Raising a lower bound with dressed operators: 12 electrons in 8 orbitals of disulfur monoxide with its S2–S3 bond stretched to 3.20 Å

Disulfur monoxide (OS₂, SMILES O=S=S, with its heavy atoms numbered from the left), with its S2–S3 bond stretched from 1.91 to 3.20 Å. It lies in the xy plane. Bond lengths in Å: O–S2 1.45. We keep 12 electrons in 8 atom-centred combinations of RHF/6-31G* orbitals, and freeze the other 28. They are 1 = s(S3), 2 = p(O), 3 = pz(O), 4 = pz(S2), 5 = p(S2), 6 = p(S3), 7 = pz(S3), 8 = p′(S3).

Let a_p and b_p remove an up and a down electron from orbital p, and E_pq = a_p†a_q + b_p†b_q. Then H = Σ h_pq E_pq + ½ Σ (pq|rs) (E_pq E_rs − δ_qr E_ps) is defined by these rounded integrals, with h_pq = h_qp and (pq|rs) = (qp|rs) = (rs|pq). Any others are set to zero. That can drop small repulsion integrals, apart from their mean field, which we add to h. With that and the rounding, this H is only a model of the active space. Energies are in millihartree.
h11 = −3994, h22 = −3845, h33 = −3838, h44 = −3230, h55 = −3244, h66 = −3402, h77 = −3401, h88 = −3483, h12 = 7, h15 = 10, h16 = 7, h18 = 151, h25 = −141, h26 = 2, h28 = −7, h34 = −112, h37 = −2, h47 = 1, h56 = 1, h58 = −7, h68 = −3
(11|11) = 525, (11|22) = 133, (11|33) = 131, (11|44) = 160, (11|55) = 172, (11|66) = 473, (11|77) = 473, (11|88) = 477, (22|22) = 786, (22|33) = 712, (22|44) = 321, (22|55) = 309, (22|66) = 132, (22|77) = 131, (22|88) = 139, (33|33) = 794, (33|44) = 328, (33|55) = 302, (33|66) = 130, (33|77) = 129, (33|88) = 137, (44|44) = 495, (44|55) = 436, (44|66) = 157, (44|77) = 157, (44|88) = 170, (55|55) = 490, (55|66) = 167, (55|77) = 167, (55|88) = 185, (66|66) = 468, (66|77) = 416, (66|88) = 420, (77|77) = 468, (77|88) = 420, (88|88) = 477
(16|16) = 103, (17|17) = 103, (18|18) = 103, (23|23) = 39, (25|25) = 5, (34|34) = 7, (45|45) = 28, (58|58) = 2, (67|67) = 26, (68|68) = 26, (78|78) = 26
(11|12) = −2, (11|15) = −2, (11|18) = 2, (11|25) = −2, (11|28) = 4, (11|37) = 2, (11|58) = −6, (22|15) = 4, (22|16) = −4, (22|18) = −18, (22|25) = 9, (22|26) = −2, (22|28) = 2, (22|34) = −9, (22|47) = −2, (22|58) = −3, (22|68) = 2, (33|15) = 4, (33|16) = −4, (33|18) = −17, (33|25) = 8, (33|26) = −2, (33|34) = −11, (33|47) = −2, (33|58) = −3, (44|15) = 6, (44|16) = 3, (44|18) = −26, (44|25) = 5, (44|28) = −2, (44|34) = 4, (44|47) = −3, (44|58) = −2, (55|15) = 7, (55|16) = 2, (55|18) = −31, (55|25) = 2, (55|28) = −3, (55|47) = −2, (66|12) = −2, (66|15) = −2, (66|18) = −2, (66|25) = −2, (66|28) = 3, (66|58) = −4, (77|12) = −2, (77|15) = −2, (77|18) = −2, (77|25) = −2, (77|28) = 3, (77|37) = 2, (77|58) = −4, (88|12) = −2, (88|15) = −4, (88|18) = −5, (88|25) = −3, (88|28) = 4, (88|58) = −4
(15|18) = −3, (16|68) = −2, (17|45) = −2, (17|78) = −2, (18|58) = −6, (23|45) = 4, (25|34) = 4

E₀ is the lowest energy of this finite-basis H for 12 electrons with total spin 0. ⟨H⟩ is linear in the moments γ_pq = ⟨E_pq⟩ and Γ(pq|rs) = ⟨E_pq E_rs⟩ − δ_qr γ_ps, the spin-free one- and two-electron reduced density matrices (RDMs). As H is real, we can take the state to be real, with γ_pq = γ_qp and Γ(pq|rs) = Γ(rs|pq) = Γ(qp|sr). Minimizing ⟨H⟩ over all values of the moments that meet a chosen set of necessary conditions is a semidefinite program, and gives a lower bound (the variational 2-RDM method, or bootstrap).

Our operators are the excitations E_pq, the triplet excitations M_pq = √6 b_p†a_q, the singlet pairs S_pq = b_q a_p + b_p a_q, the triplet pairs T_pq = √6 a_q a_p, the hole pairs S† and T†, and c_p = √2 a_p and c†. The square roots only clear fractions. Averaging a state over all directions of its spin leaves γ and Γ unchanged, so we always do so, for trial states too. Then γ and Γ determine the averages of our operators' products. Normal ordering gives
⟨E_pq†E_rs⟩ = δ_pr γ_qs + Γ(qp|rs)
⟨M_pq†M_rs⟩ = 3δ_pr γ_qs − Γ(qp|rs) − 2Γ(qs|rp)
⟨S_pq†S_rs⟩ = Γ(pr|qs) + Γ(ps|qr)
⟨T_pq†T_rs⟩ = Γ(pr|qs) − Γ(ps|qr)
For holes, add 2δ_pq w_rs + 2δ_rs w_pq − δ_ps w_rq − δ_rq w_ps to each Γ(pq|rs), where w = δ − γ.

The N-representability conditions that we impose are:
- Sum rules, two for the number of electrons and one for the total spin: Σ γ_pp = 12, Σ_r Γ(pq|rr) = 11γ_pq and Σ_r Γ(pr|rq) = −4γ_pq.
- Box bounds: 0 ≤ γ_pp ≤ 2, 0 ≤ Γ(pp|qq) ≤ 4, and any other γ is within ±1 and Γ within ±2.
- ⟨A†A⟩ ≥ 0 for each single operator A above.
- The square O†O has ⟨O†O⟩ ≥ 0 for every real combination O of the operators in a chosen basis, so that their moment matrix ⟨A†B⟩ is positive semidefinite. It has a block for each type of operator, and the constant 1 counts as type E. Complete blocks give the P (S, T), Q (S†, T†) and G (E, M) conditions.

This H is small enough to diagonalize, so we do that first. To make a trial state, we take the main kets of the exact lowest state, and optimize and round their amplitudes. This trial state, which we don't normalize, gives an upper bound. In its kets, pq creates the singlet pair a_p†b_q† + a_q†b_p†, and pp creates a_p†b_p†.
ψ = 50|11 22 36 44 58 77⟩ + 46|11 28 33 46 55 77⟩ − 42|11 22 33 46 58 77⟩ − 24|11 28 36 44 55 77⟩ + 20|11 22 35 44 68 77⟩ + 19|11 24 33 55 68 77⟩ − 17|11 22 33 45 68 77⟩ + 14|11 22 36 44 77 88⟩ − 11|11 22 33 46 77 88⟩ − 10|11 23 44 55 68 77⟩ − 10|11 25 33 46 77 88⟩ + 8|11 22 36 44 55 77⟩ − 7|11 22 33 46 55 77⟩ + 6|11 25 36 44 77 88⟩ − 4|11 33 46 55 77 88⟩ + 2|18 22 36 44 55 77⟩ − |18 22 33 46 55 77⟩
Its energy is U ≈ −25018.037. The orbitals hold 2.00, 1.61, 1.56, 1.44, 1.35, 1.00, 2.00 and 1.04 electrons. By the gap we mean U minus the lower bound, and by a gain or loss a rise or fall of the lower bound. We also solve with complete blocks beforehand, and use that bound and E₀ to judge our progress and decide when to stop.

We start with the operators that act only within orbitals {1, 2, 3, 4, 5, 6} or {7, 8}:
Complete blocks: c, c†
Block E: all but E17, E18, E27, E28, E37, E38, E47, E48, E57, E58, E67, E68, E71, E72, E73, E74, E75, E76, E81, E82, E83, E84, E85 and E86
Block M: all but M17, M18, M27, M28, M37, M38, M47, M48, M57, M58, M67, M68, M71, M72, M73, M74, M75, M76, M81, M82, M83, M84, M85 and M86
Block S: all but S17, S18, S27, S28, S37, S38, S47, S48, S57, S58, S67 and S68
Block S†: all but S17†, S18†, S27†, S28†, S37†, S38†, S47†, S48†, S57†, S58†, S67† and S68†
Block T: all but T17, T18, T27, T28, T37, T38, T47, T48, T57, T58, T67 and T68
Block T†: all but T17†, T18†, T27†, T28†, T37†, T38†, T47†, T48†, T57†, T58†, T67† and T68†
The bound is then −25658.

The solver's cost grows with the size of the moment matrix, so here we add dressed operators: fixed combinations of up to 6 terms, each of which takes only one row. To find candidates, we take the matrix that each block would have if it were complete, as 1 − θ times its value at the minimizer plus θ times its value in ψ. We search it for small submatrices with a negative eigenvalue, and round the lowest eigenvectors of the most promising. There are three ways to use each: imposing only its own square, adding it to the basis as one operator, so that it can mix with the others in its block, and adding each of its terms separately. Each way includes the one before. At each step we try each candidate as one operator, and keep the one that gains most. Afterwards we compare the three ways for the winner and a random sample of the others. Choices are made before rounding, and ties or very near ties are broken arbitrarily. Gains, losses and computed bounds follow from the rounded gaps, so a very small gain or loss shows as zero. Moments, matrix entries, weights and other diagnostics are each rounded from unrounded values, so they can disagree in the last digits, or show as zero when small. Numbers are computed in floating point unless they are called proved. Proved bounds are rounded outwards, and the windows between them come from the printed numbers. By the minimizer we mean the optimal moments, taken near their analytic centre if they aren't unique.

The dual solution is a certificate: it writes ⟨H⟩ as the bound plus nonnegative terms, such as weighted squares. A term's slack is its value in ψ, so the slacks add up to the gap and show where the bound, or ψ, falls short. In a tight certificate, an operator's square can therefore have a large weight only if the operator nearly annihilates ψ. A certificate's split into squares isn't unique, so squares that we quote in different places can come from different splits.

Step 1. The gap is 640. We try 26 candidates, and show 6.
Terms with most slack, taking at most one from each block: 40(2 − Γ(18|55)) has 79; 30(2 − Γ(18|44)) has 59.
The off-diagonal moments that lower the minimizer's energy most, relative to ψ, are Γ(18|55) = 2 (0.01 in ψ; coefficient −62 in ⟨H⟩, counting every term with this moment), Γ(18|44) = 2 (0.01 in ψ; coefficient −52 in ⟨H⟩) and Γ(18|22) = 2 (0.01 in ψ; coefficient −36 in ⟨H⟩).
The minimizer has Γ(15|81) = 2 (−0.35 in ψ; coefficient −6 in ⟨H⟩), Γ(15|18) = 2 (0.00 in ψ; coefficient −6 in ⟨H⟩), γ11 = 2.00, γ55 = 1.28, γ58 = 0.82, γ88 = 1.04, Γ(15|15) = 0.00, Γ(15|51) = −1.28 and Γ(18|81) = −1.04. For O = E18 − 0.8 E15 − 0.5 E51,
⟨O†O⟩ = [γ88 + Γ(18|81)] + 0.64[γ55 + Γ(15|51)] + 0.25[γ11 + Γ(15|51)] − 1.6[γ58 + Γ(15|81)] − Γ(15|18) + 0.8Γ(15|15) = 0.00 + 0.00 + 0.18 − 4.51 − 2.00 + 0.00 = −6.33, against 0.17 in ψ.
θ | O | ⟨O†O⟩ | in ψ | gain from its square | as one operator | as separate terms
0 | E18 − 0.8 E15 − 0.5 E51 | −6.3 | 0.17 | 24 | 368 | 368
0.7 | E18 + E74 + 0.8 E66 + 0.8 E88 − 0.6 E33 − 0.6 E44 | −22 | 0.1 | 34 | 77 | 391
0 | E18 − 0.7 E55 + 0.7 E66 | −5.4 | 0.19 | 105 | 368 | 368
0 | M11 + M58 − 0.8 M55 − 0.7 M18 + 0.7 M85 + 0.7 M88 | −64 | 4.0 | 31 | 50 | 256
0.7 | S55† + 0.8 S58† | −8.6 | 0.20 | 14 | 30 | 30
0 | T68 + 0.7 T56 − 0.6 T26 − 0.5 T16 | −8.5 | 2.5 | 0 | 1 | 1
We keep E18 − 0.8 E15 − 0.5 E51. Since E15 puts an electron into the nearly full s(S3), it nearly annihilates ψ, and its square averages to only 0.0009 there.

Step 2. The gap is 271.9. We try 25 candidates, and show 6.
Slack in each block or other part of the certificate, leaving out any that rounds to zero: box bounds 230, single operators 1, E 18, M 1, S 1, S† 2, T† 1, c† 18.
Terms with most slack: the square of c5† + 0.73 c8† − 0.53 c1† + 0.27 c2† + … with weight 36 has 18; the square of E55 + 0.97 E44 + 0.84 E33 − 5.17 + … with weight 221 has 16.
Off the diagonal, the energy is lowered most by Γ(11|58) = 2 (0.70 in ψ; coefficient −12 in ⟨H⟩), Γ(28|88) = −2 (−0.13 in ψ; coefficient 8 in ⟨H⟩) and Γ(16|61) = −1.14 (−1.00 in ψ; coefficient 103 in ⟨H⟩).
The minimizer has Γ(17|78) = 2 (0.00 in ψ; coefficient −4 in ⟨H⟩) and Γ(17|87) = 2 (0.00 in ψ; coefficient −4 in ⟨H⟩). For A = E17, B = E71, C = E78 and D = E45,
⟨A†A⟩ = γ77 + Γ(17|71) = 0.00
⟨A†B⟩ = Γ(17|17) = 0.00, ⟨B†B⟩ = γ11 + Γ(17|71) = 0.07
⟨A†C⟩ = Γ(17|87) = 2, ⟨B†C⟩ = γ18 + Γ(17|78) = 2.02, ⟨C†C⟩ = γ88 + Γ(78|87) = 0.00
⟨A†D⟩ = Γ(17|54) = 2, ⟨B†D⟩ = Γ(17|45) = 2, ⟨C†D⟩ = Γ(45|87) = 0, ⟨D†D⟩ = γ55 + Γ(45|54) = 0.26
So O = A + B − C − 0.9D has ⟨O†O⟩ = −15, against 0.2 in ψ.
θ | O | ⟨O†O⟩ | in ψ | gain from its square | as one operator | as separate terms
0 | E88 − 0.8 E55 + 0.8 E82 − 0.8 E85 | −12 | 1.5 | 31.3 | 80.1 | 97.5
0 | E17 + E71 − E78 − 0.9 E45 | −15 | 0.2 | 29.3 | 31.9 | 31.9
0 | M58 − 0.9 M55 | −13 | 1.0 | 11.9 | 26.9 | 26.9
0 | S55† + 0.9 S58† | −10 | 0.3 | 13.9 | 18.0 | 18.0
0 | S77† − 0.6 S18† + 0.6 S37† + 0.6 S47† | −15 | <0.1 | 10.9 | 10.9 | 46.0
0.7 | T13† + T17† | −4.7 | <0.01 | 0.2 | 8.2 | 8.2
We keep E88 − 0.8 E55 + 0.8 E82 − 0.8 E85. To see why E88 and E55 go together, note that E88|11 28 33 46 55 77⟩ = 0.5 E55|11 28 33 46 55 77⟩. So this ket of ψ is annihilated by E88 − 0.5 E55. Its square averages to 0.32 in ψ, against 1.2 for E88 alone.

Step 3. The gap is 191.8. We try 23 candidates, and show 6.
Slack by part: box bounds 137, single operators 1, E 24, M 1, S 1, S† 1, c† 27.
Off the diagonal, the energy is lowered most by Γ(16|61) = −1.16 (−1.00 in ψ; coefficient 103 in ⟨H⟩), Γ(11|58) = 2 (0.70 in ψ; coefficient −12 in ⟨H⟩) and Γ(28|88) = −2 (−0.13 in ψ; coefficient 8 in ⟨H⟩).
The minimizer has Γ(16|86) = 2 (0.00 in ψ; coefficient −4 in ⟨H⟩) and Γ(17|87) = 2 (0.00 in ψ; coefficient −4 in ⟨H⟩). For A = S18†, B = S66† and C = S77†,
⟨A†A⟩ = 2 − γ11 − γ88 + Γ(11|88) + Γ(18|81) = 0.00
⟨A†B⟩ = 2Γ(16|86) = 4, ⟨B†B⟩ = 4 − 4γ66 + 2Γ(66|66) = 0.00
⟨A†C⟩ = 2Γ(17|87) = 4, ⟨B†C⟩ = 2Γ(67|67) = 0.00, ⟨C†C⟩ = 4 − 4γ77 + 2Γ(77|77) = 0.00
So O = A − 0.7B − 0.7C has ⟨O†O⟩ = −11, against less than 0.1 in ψ.
θ | O | ⟨O†O⟩ | in ψ | gain from its square | as one operator | as separate terms
0 | E55 − E74 − E88 − 0.9 E58 | −15 | 0.9 | 9.4 | 36.1 | 42.1
0.7 | M77 − 0.6 M47 − 0.6 M74 − 0.5 M37 − 0.5 M73 − 0.4 M44 | −32 | 0.4 | 2.0 | 2.1 | 29.4
0 | M74 + 0.9 M44 | −9.3 | 1.4 | 9.3 | 14.3 | 14.3
0.7 | S88† + 0.8 S58† | −8.1 | 0.34 | 5.8 | 12.4 | 12.4
0 | S18† − 0.7 S66† − 0.7 S77† | −11 | <0.1 | 16.0 | 16.8 | 16.8
0 | T48 − 0.6 T45 + 0.5 T78 − 0.3 T24 − 0.3 T38 + 0.2 T14 | −2.8 | 2.3 | 0.0 | 0.0 | 0.0
We keep E55 − E74 − E88 − 0.9 E58. Since E74 puts an electron into the nearly full pz(S3), it nearly annihilates ψ, and its square averages to about 0 there.

Step 4. The gap is 155.7. We try 22 candidates, and show 5.
The minimizer has Γ(37|77) = −2 (0.00 in ψ; coefficient 4 in ⟨H⟩), γ77 = 1.08 (2.00 in ψ), Γ(33|77) = 1.66, Γ(37|73) = −0.25 and Γ(77|77) = 0.17. For O = M37 − 0.8 M77,
⟨O†O⟩ = [3γ77 − 2Γ(33|77) − Γ(37|73)] + 0.64[3γ77 − 3Γ(77|77)] + 4.8Γ(37|77) = 0.17 + 1.75 − 9.60 = −7.68, against 1.3 in ψ.
θ | O | ⟨O†O⟩ | in ψ | gain from its square | as one operator | as separate terms
0 | E68 − 0.7 E16 − 0.7 E61 | −5.6 | 0.56 | 16.2 | 24.3 | 24.3
0 | E17 − 0.7 E45 − 0.7 E78 | −5.4 | 0.15 | 15.3 | 31.9 | 31.9
0 | M77 + 0.9 M18 + 0.8 M66 − 0.7 M37 + 0.7 M81 | −26 | 4.0 | 13.0 | 13.7 | 24.2
0 | M37 − 0.8 M77 | −7.7 | 1.3 | 6.4 | 6.9 | 6.9
0.7 | T15† + T47† | −4.0 | 0 | 0.0 | 0.0 | 0.0
We keep E17 − 0.7 E45 − 0.7 E78.

Step 5. The gap is 123.8. We try 21 candidates, and show 5.
Slack by part: box bounds 56, single operators 1, E 23, M 4, S 1, S† 1, T† 2, c† 36.
Terms with most slack: the square of c5† + 0.89 c8† − 0.36 c1† + 0.09 c6† + … with weight 37 has 31; the square of E55 + 0.97 E44 + 0.83 E33 − 4.82 + … with weight 188 has 15.
Off the diagonal, the energy is lowered most by Γ(16|61) = −2.00 (−1.00 in ψ; coefficient 103 in ⟨H⟩), Γ(11|58) = 2 (0.70 in ψ; coefficient −12 in ⟨H⟩) and Γ(33|58) = 2 (0.52 in ψ; coefficient −6 in ⟨H⟩).
The minimizer has Γ(37|77) = −2 (0.00 in ψ; coefficient 4 in ⟨H⟩), γ77 = 1.08 (2.00 in ψ), Γ(33|77) = 1.66, Γ(37|73) = −0.26 and Γ(77|77) = 0.17. For O = M37 − 0.8 M77,
⟨O†O⟩ = [3γ77 − 2Γ(33|77) − Γ(37|73)] + 0.64[3γ77 − 3Γ(77|77)] + 4.8Γ(37|77) = 0.18 + 1.75 − 9.60 = −7.67, against 1.3 in ψ.
θ | O | ⟨O†O⟩ | in ψ | gain from its square | as one operator | as separate terms
0 | E68 − 0.7 E16 − 0.7 E61 | −5.6 | 0.56 | 16.2 | 24.3 | 24.3
0.7 | E16 − 0.7 E68 − 0.6 E86 | −4.9 | 0.05 | 13.9 | 23.8 | 24.3
0 | E16 − E68 | −4.0 | 0.08 | 8.0 | 24.3 | 24.3
0 | M37 − 0.8 M77 | −7.7 | 1.3 | 6.4 | 10.0 | 10.0
0.7 | M77 − 0.7 M37 − 0.7 M73 − 0.4 M58 + 0.4 M74 | −15 | 0.7 | 2.2 | 5.0 | 16.3
We keep E68 − 0.7 E16 − 0.7 E61.

Step 6. The gap is 99.5. We try 23 candidates, and show 6.
The minimizer has Γ(37|77) = −2 (0.00 in ψ; coefficient 4 in ⟨H⟩), Γ(77|77) = 0.17 (2.00 in ψ), Γ(33|77) = 1.66 and Γ(37|73) = −0.26. For O = S77 + 0.9 S37,
⟨O†O⟩ = 2Γ(77|77) + 0.81[Γ(33|77) + Γ(37|73)] + 3.6Γ(37|77) = 0.34 + 1.13 − 7.20 = −5.73, against 5.3 in ψ.
θ | O | ⟨O†O⟩ | in ψ | gain from its square | as one operator | as separate terms
0 | M37 − 0.8 M77 | −7.7 | 1.3 | 6.3 | 10.0 | 10.0
0 | M22 − 0.9 M82 | −8.2 | 1.8 | 6.0 | 7.8 | 7.8
0 | S77 + 0.9 S37 | −5.7 | 5.3 | 6.1 | 6.1 | 6.1
0.7 | S37† + 0.9 S77† − 0.5 S33† + 0.5 S34† | −7.7 | 0 | 0.0 | 5.6 | 5.6
0 | T48 − 0.9 T78 − 0.5 T38 + 0.4 T27 − 0.4 T45 | −5.3 | 4.1 | 0.0 | 0.0 | 0.0
0 | T25† + 0.8 T28† + 0.6 T58† | −4.0 | 0.01 | 0.1 | 0.3 | 0.7
We keep M37 − 0.8 M77.

If a square averages to −v at the minimizer, forcing it up to zero should raise the bound by about kv²/2, where k is its stiffness. A new operator often gains more than that, since it allows other squares too. One extra solve gives the stiffness of every square: 1/k = gᵀ(∇²Φ)⁻¹g, where g is the gradient of that average with respect to the independent moments, and Φ = −μ Σ log det is the interior-point solver's barrier, summed over the blocks and scalar inequalities, at the central path's point with μ = gap/200. These estimates can be a poor guide, so we leave them out at steps where box bounds account for much of the gap.

Step 7. The gap is 89.5. We try 22 candidates, and show 5.
Slack by part: box bounds 16, single operators 1, E 27, M 3, S 1, S† 3, T† 1, c† 38.
Terms with most slack: the square of c5† + 0.89 c8† − 0.41 c1† − 0.07 c2† + … with weight 37 has 30; the square of E55 + 0.99 E44 + 0.86 E33 − 5.13 + … with weight 182 has 17.
The minimizer has Γ(55|58) = 2 (0.18 in ψ; coefficient 0 in ⟨H⟩), Γ(55|55) = 0.60, Γ(55|88) = 1.36 and Γ(58|85) = 0.14. For O = S55 − S58,
⟨O†O⟩ = 2Γ(55|55) + [Γ(55|88) + Γ(58|85)] − 4Γ(55|58) = 1.20 + 1.50 − 8.00 = −5.30, against 2.1 in ψ.
θ | O | ⟨O†O⟩ | in ψ | k | kv²/2 | gain from its square | as one operator | as separate terms
0.7 | S28 + 0.9 S88 + 0.7 S22 − 0.6 S25 | −6.1 | 1.1 | 0.17 | 3.2 | 2.5 | 9.7 | 9.7
0.7 | S28 + 0.8 S88 + 0.7 S22 − 0.7 S25 + 0.4 S58 | −7.7 | 1.4 | 0.11 | 3.3 | 2.1 | 6.1 | 12.9
0 | S55 − S58 − 0.4 S88 | −6.2 | 2.5 | 0.077 | 1.5 | 0.6 | 1.2 | 1.2
0 | S55 − S58 | −5.3 | 2.1 | 0.086 | 1.2 | 0.5 | 1.2 | 1.2
0.7 | T48 − 0.9 T38 − 0.5 T45 + 0.4 T35 − 0.4 T78 + 0.2 T23 | −5.2 | 2.0 | 0.066 | 0.9 | 0.0 | 0.0 | 0.0
We keep S28 + 0.9 S88 + 0.7 S22 − 0.6 S25.

Step 8. The gap is 79.8. We try 19 candidates, and show 6.
The minimizer has γ58 = 0.82 (0.35 in ψ; coefficient −14 in ⟨H⟩), Γ(25|82) = −1.05 (−0.43 in ψ; coefficient 0 in ⟨H⟩), γ55 = 1.29, γ88 = 1.05, Γ(22|55) = 1.99, Γ(22|58) = 0.87, Γ(22|88) = 1.77, Γ(25|52) = −0.91 and Γ(28|82) = −0.44. For O = M28 − 0.8 M25,
⟨O†O⟩ = [3γ88 − 2Γ(22|88) − Γ(28|82)] + 0.64[3γ55 − 2Γ(22|55) − Γ(25|52)] − 1.6[3γ58 − 2Γ(22|58) − Γ(25|82)] = 0.05 + 0.51 − 2.83 = −2.27, against 0.50 in ψ.
θ | O | ⟨O†O⟩ | in ψ | k | kv²/2 | gain from its square | as one operator | as separate terms
0 | E55 − E58 − 0.6 E77 | −4.3 | 1.1 | 0.16 | 1.5 | 0.5 | 5.1 | 5.1
0 | M28 − 0.8 M25 | −2.3 | 0.50 | 0.73 | 1.9 | 1.6 | 3.8 | 3.8
0 | M57 − 0.9 M54 | −7.0 | 3.3 | 0.050 | 1.2 | 0.3 | 0.3 | 0.3
0 | S55 − S58 | −4.8 | 2.1 | 0.070 | 0.8 | 0.4 | 3.2 | 3.2
0.7 | S55 − 0.9 S58 − 0.6 S25 + 0.6 S88 + 0.2 S22 | −4.7 | 0.83 | 0.16 | 1.8 | 0.6 | 3.2 | 3.2
0 | S57† + 0.9 S45† + 0.7 S78† | −7.5 | 0.02 | 0.043 | 1.2 | 0.1 | 0.1 | 0.1
We keep E55 − E58 − 0.6 E77.

Step 9. The gap is 74.7. We try 20 candidates, and show 5.
The minimizer has Γ(44|47) = 1.47 (0.00 in ψ; coefficient −6 in ⟨H⟩), γ44 = 1.36, γ47 = 0.76, γ77 = 1.09, Γ(44|44) = 0.75, Γ(44|77) = 1.47, Γ(47|47) = 0.00 and Γ(47|74) = 0.07. For O = M44 + M74 + 0.6 M47,
⟨O†O⟩ = [3γ44 − 3Γ(44|44)] + [3γ44 − 2Γ(44|77) − Γ(47|74)] + 0.36[3γ77 − 2Γ(44|77) − Γ(47|74)] − 6Γ(44|47) + 1.2[3γ47 − 3Γ(44|47)] − 3.6Γ(47|47) = 1.83 + 1.07 + 0.09 − 8.82 − 2.56 + 0.00 = −8.39, against 2.3 in ψ.
θ | O | ⟨O†O⟩ | in ψ | k | kv²/2 | gain from its square | as one operator | as separate terms
0 | E47 − 0.9 E44 + 0.7 E43 | −2.8 | 1.6 | 1.2 | 4.7 | 1.8 | 17.4 | 17.4
0 | M44 + M47 + M74 + 0.7 M34 + 0.7 M43 | −23 | 2.9 | 0.014 | 3.7 | 1.3 | 2.5 | 6.8
0 | M44 + M74 + 0.6 M47 | −8.4 | 2.3 | 0.13 | 4.6 | 1.6 | 3.5 | 6.8
0 | S44 − S47 | −2.8 | 3.2 | 0.72 | 2.8 | 1.2 | 2.2 | 2.2
0.7 | S88 − 0.6 S58 − 0.5 S25 + 0.4 S55 + 0.1 S22 | −1.2 | 0.12 | 3.9 | 2.8 | 4.1 | 6.4 | 6.4
We keep E47 − 0.9 E44 + 0.7 E43.

Step 10. The gap is 57.3. We try 21 candidates, and show 5.
Off the diagonal, the energy is lowered most by Γ(16|61) = −1.34 (−1.00 in ψ; coefficient 103 in ⟨H⟩), Γ(11|58) = 1.60 (0.70 in ψ; coefficient −12 in ⟨H⟩), γ34 = 0.50 (0.46 in ψ; coefficient −224 in ⟨H⟩) and Γ(58|66) = 1.24 (0.35 in ψ; coefficient −8 in ⟨H⟩).
The minimizer has γ37 = −0.20 (0.00 in ψ; coefficient −4 in ⟨H⟩) and Γ(37|44) = 0.42 (0.00 in ψ; coefficient 0 in ⟨H⟩). For A = T34† and B = T47†,
⟨A†A⟩ = 6 − 3γ33 − 3γ44 + Γ(33|44) − Γ(34|43) = 0
⟨A†B⟩ = 3γ37 + Γ(34|47) − Γ(37|44) = −0.85, ⟨B†B⟩ = 6 − 3γ44 − 3γ77 + Γ(44|77) − Γ(47|74) = 0
So O = A + B has ⟨O†O⟩ = −1.7, against 0 in ψ.
θ | O | ⟨O†O⟩ | in ψ | k | kv²/2 | gain from its square | as one operator | as separate terms
0 | E28 + 0.8 E55 + 0.7 E82 + 0.6 E33 − 0.5 E66 − 0.5 E88 | −4.2 | 1.8 | 0.38 | 3.4 | 3.1 | 32.2 | 36.5
0.7 | E28 + 0.9 E55 − 0.8 E88 + 0.6 E58 − 0.5 E66 + 0.5 E85 | −3.5 | 0.31 | 0.59 | 3.6 | 4.5 | 31.6 | 36.5
0.7 | M58 − 0.5 M22 + 0.5 M28 − 0.5 M52 + 0.4 M88 | −2.8 | 0.29 | 0.58 | 2.3 | 2.3 | 6.8 | 9.7
0 | T58 − 0.7 T25 | −0.41 | 1.9 | 2.7 | 0.2 | 0.3 | 0.4 | 0.4
0 | T34† + T47† | −1.7 | 0 | 0.21 | 0.3 | 0.1 | 0.1 | 0.1
We keep E28 + 0.8 E55 + 0.7 E82 + 0.6 E33 − 0.5 E66 − 0.5 E88. Note that E66|11 28 33 46 55 77⟩ = 0.5 E55|11 28 33 46 55 77⟩. So this ket of ψ is annihilated by E66 − 0.5 E55. Its square averages to 0.18 in ψ, against 1.0 for E66 alone.

Step 11. The gap is 25.14. We try 18 candidates, and show 5.
Slack by part: single operators 2.2, E 14.0, M 3.3, S† 1.9, T† 0.2, c† 3.5.
The minimizer has γ88 = 1.12 (1.04 in ψ) and Γ(28|85) = −0.87 (−0.74 in ψ; coefficient 0 in ⟨H⟩). For A = T28† and B = T58†,
⟨A†A⟩ = 6 − 3γ22 − 3γ88 + Γ(22|88) − Γ(28|82) = 0
⟨A†B⟩ = −3γ25 + Γ(25|88) − Γ(28|85) = 0.11, ⟨B†B⟩ = 6 − 3γ55 − 3γ88 + Γ(55|88) − Γ(58|85) = 0
So O = A − B has ⟨O†O⟩ = −0.22, against 0.58 in ψ.
θ | O | ⟨O†O⟩ | in ψ | k | kv²/2 | gain from its square | as one operator | as separate terms
0 | E73 + 0.9 E43 + 0.9 E88 − 0.8 E44 + 0.6 E37 | −2.1 | 0.32 | 0.011 | 0.02 | 0.00 | 0.29 | 0.68
0 | M47 + 0.7 M43 + 0.7 M58 | −1.1 | 2.6 | 0.014 | 0.01 | 0.00 | 0.01 | 0.88
0.7 | M74 + 0.6 M34 + 0.5 M44 − 0.5 M73 + 0.4 M85 − 0.2 M82 | −1.6 | 0.18 | 0.033 | 0.04 | 0.00 | 0.14 | 2.44
0 | S34† − 0.7 S47† | −0.49 | 0 | 0.63 | 0.08 | 0.07 | 0.27 | 0.27
0 | T28† − T58† | −0.22 | 0.58 | 14 | 0.34 | 0.48 | 3.05 | 3.09
We keep T28† − T58†.

Step 12. The gap is 22.09. We try 18 candidates, and show 6.
The minimizer has γ66 = 1.61 (1.00 in ψ) and Γ(56|68) = −0.51 (−0.12 in ψ; coefficient 0 in ⟨H⟩). For A = S68† and B = S56†,
⟨A†A⟩ = 2 − γ66 − γ88 + Γ(66|88) + Γ(68|86) = 0
⟨A†B⟩ = −γ58 + Γ(56|68) + Γ(58|66) = −0.41, ⟨B†B⟩ = 2 − γ55 − γ66 + Γ(55|66) + Γ(56|65) = 0.23
So O = A + 0.8B has ⟨O†O⟩ = −0.51, against 0.35 in ψ.
θ | O | ⟨O†O⟩ | in ψ | k | kv²/2 | gain from its square | as one operator | as separate terms
0 | E73 + 0.9 E43 − 0.7 E44 + 0.7 E88 | −1.7 | 0.13 | 0.037 | 0.05 | 0.00 | 0.52 | 0.52
0 | E73 + 0.9 E88 + 0.8 E43 − 0.8 E44 + 0.7 E37 | −2.8 | 0.34 | 0.0092 | 0.04 | 0.00 | 0.46 | 0.92
0 | S34† − 0.7 S47† | −0.61 | 0 | 0.61 | 0.11 | 0.11 | 0.32 | 0.32
0 | S68† + 0.8 S56† | −0.51 | 0.35 | 3.2 | 0.42 | 0.35 | 0.86 | 0.86
0 | T34† + T47† | −1.5 | 0 | 0.18 | 0.20 | 0.17 | 0.17 | 0.17
0 | T34† − 0.9 T37† | −1.0 | 0 | 0.37 | 0.19 | 0.16 | 0.18 | 0.18
We keep S68† + 0.8 S56†.

Step 13. The gap is 21.23. We try 18 candidates, and show 6.
Terms with most slack: the square of E55 + 0.99 E44 + 0.98 E22 − 5.37 + … with weight 194 has 6; the square of T25† + 0.75 T28† − 0.75 T58† − 0.48 T15† + … with weight 6.1 has 2.1; the square of M55 + M33 + M66 + M88 + … with weight 2.9 has 1.8.
The minimizer has γ58 = 0.507 (0.35 in ψ; coefficient −14 in ⟨H⟩), Γ(55|55) = 0.703 (0.75 in ψ), γ55 = 1.330, γ88 = 1.10, Γ(55|58) = 0.307, Γ(55|88) = 1.38 and Γ(58|85) = 0.09. For O = S55† + 0.4 S58†,
⟨O†O⟩ = [4 − 4γ55 + 2Γ(55|55)] + 0.16[2 − γ55 − γ88 + Γ(55|88) + Γ(58|85)] + 0.8[2Γ(55|58) − 2γ58] = 0.086 + 0.166 − 0.320 = −0.068, against 0.0035 in ψ.
θ | O | ⟨O†O⟩ | in ψ | k | kv²/2 | gain from its square | as one operator | as separate terms
0.7 | E88 + 0.9 E37 − 0.9 E44 + 0.8 E43 + 0.8 E73 + 0.6 E47 | −2.2 | 0.19 | 0.0074 | 0.02 | 0.00 | 0.27 | 0.81
0 | M47 + 0.6 M43 + 0.5 M58 − 0.4 M28 + 0.4 M34 | −1.5 | 2.7 | 0.014 | 0.02 | 0.00 | 0.02 | 0.49
0.7 | M38 + 0.9 M75 − 0.9 M78 − 0.5 M72 − 0.4 M35 | −2.2 | 0.28 | 0.0093 | 0.02 | 0.00 | 0.00 | 0.00
0 | S88 − 0.7 S25 + 0.7 S55 − 0.7 S58 + 0.2 S22 | −0.19 | 0.23 | 2.7 | 0.05 | 0.07 | 0.23 | 0.23
0.7 | S88 − 0.6 S25 − 0.5 S58 + 0.44 S55 + 0.24 S22 + 0.2 S28 | −0.20 | 0.064 | 4.4 | 0.09 | 0.12 | 0.23 | 0.23
0 | S55† + 0.4 S58† | −0.068 | 0.0035 | 27 | 0.06 | 0.06 | 1.52 | 1.52
We keep S55† + 0.4 S58†. Note that S55†|11 22 36 44 77 88⟩ = −S58†|11 22 36 44 58 77⟩. These kets have amplitudes 14 and 50 in ψ, so they cancel in S55† + 0.28 S58†. Its square averages to 0.0037 in ψ, against 0.11 for S55† alone.

With 13 dressed operators, the bound is −25037.75 and the gap is 19.71. We stop here to keep the program small. The operators' squares alone would leave a gap of 535, and their separate terms (15 new operators) would leave 18.08.
For comparison, a greedy search with up to 13 plain operators picks these, with the gap after each: E18 → 271.9; E82 → 206.2; E17 → 174.4; E85 → 143.2; E58 → 101.2; E47 → 72.8; E68 → 47.9; M37 → 37.7; E74 → 27.46; E28 → 20.79; S58† → 19.80; M58 → 18.92; E86 → 18.21.

Completing every block, which gives all of P, Q and G, would leave a gap of 9.34. Adding the T1 and T2 conditions as well, ⟨O†O + OO†⟩ ≥ 0 for every cubic O, would leave 4.63.

The sum-of-squares certificate for the conditions that we chose, rounded to rational numbers and verified in exact arithmetic, proves E₀ ≥ −25037.75. These are some of its main squares:
weight | operator | slack
324 | E22 + 0.98 E33 + 0.48 E44 − 4.08 + … | 4.1
174 | E18 − 0.11 E55 − 0.1 E44 + 0.34 + … | 0.3
162 | E55 + 0.96 E44 + 0.36 E25 − 2.67 + … | 3.0
74 | T23† + 0.42 T24† − 0.32 T35† − 0.27 T45† + … | 0.02
41 | M66 + 0.99 M33 + 0.99 M44 + 0.99 M55 + … | 0.3
31 | T24† + 0.97 T35† − 0.18 T13† + 0.1 T45† + … | 0.1
The sum E33 + E44 counts the electrons in pz(O) and pz(S2) together, and that number fluctuates much less than its parts: its variance is 0 in ψ, against 0.25 for E33 alone.

With the trial state, we have proved −25037.75 ≤ E₀ ≤ −25018.03, a window of 19.72. Our earlier diagonalization gave E₀ ≈ −25019.29, so the lower bound is off by 18.46 and the upper by 1.26.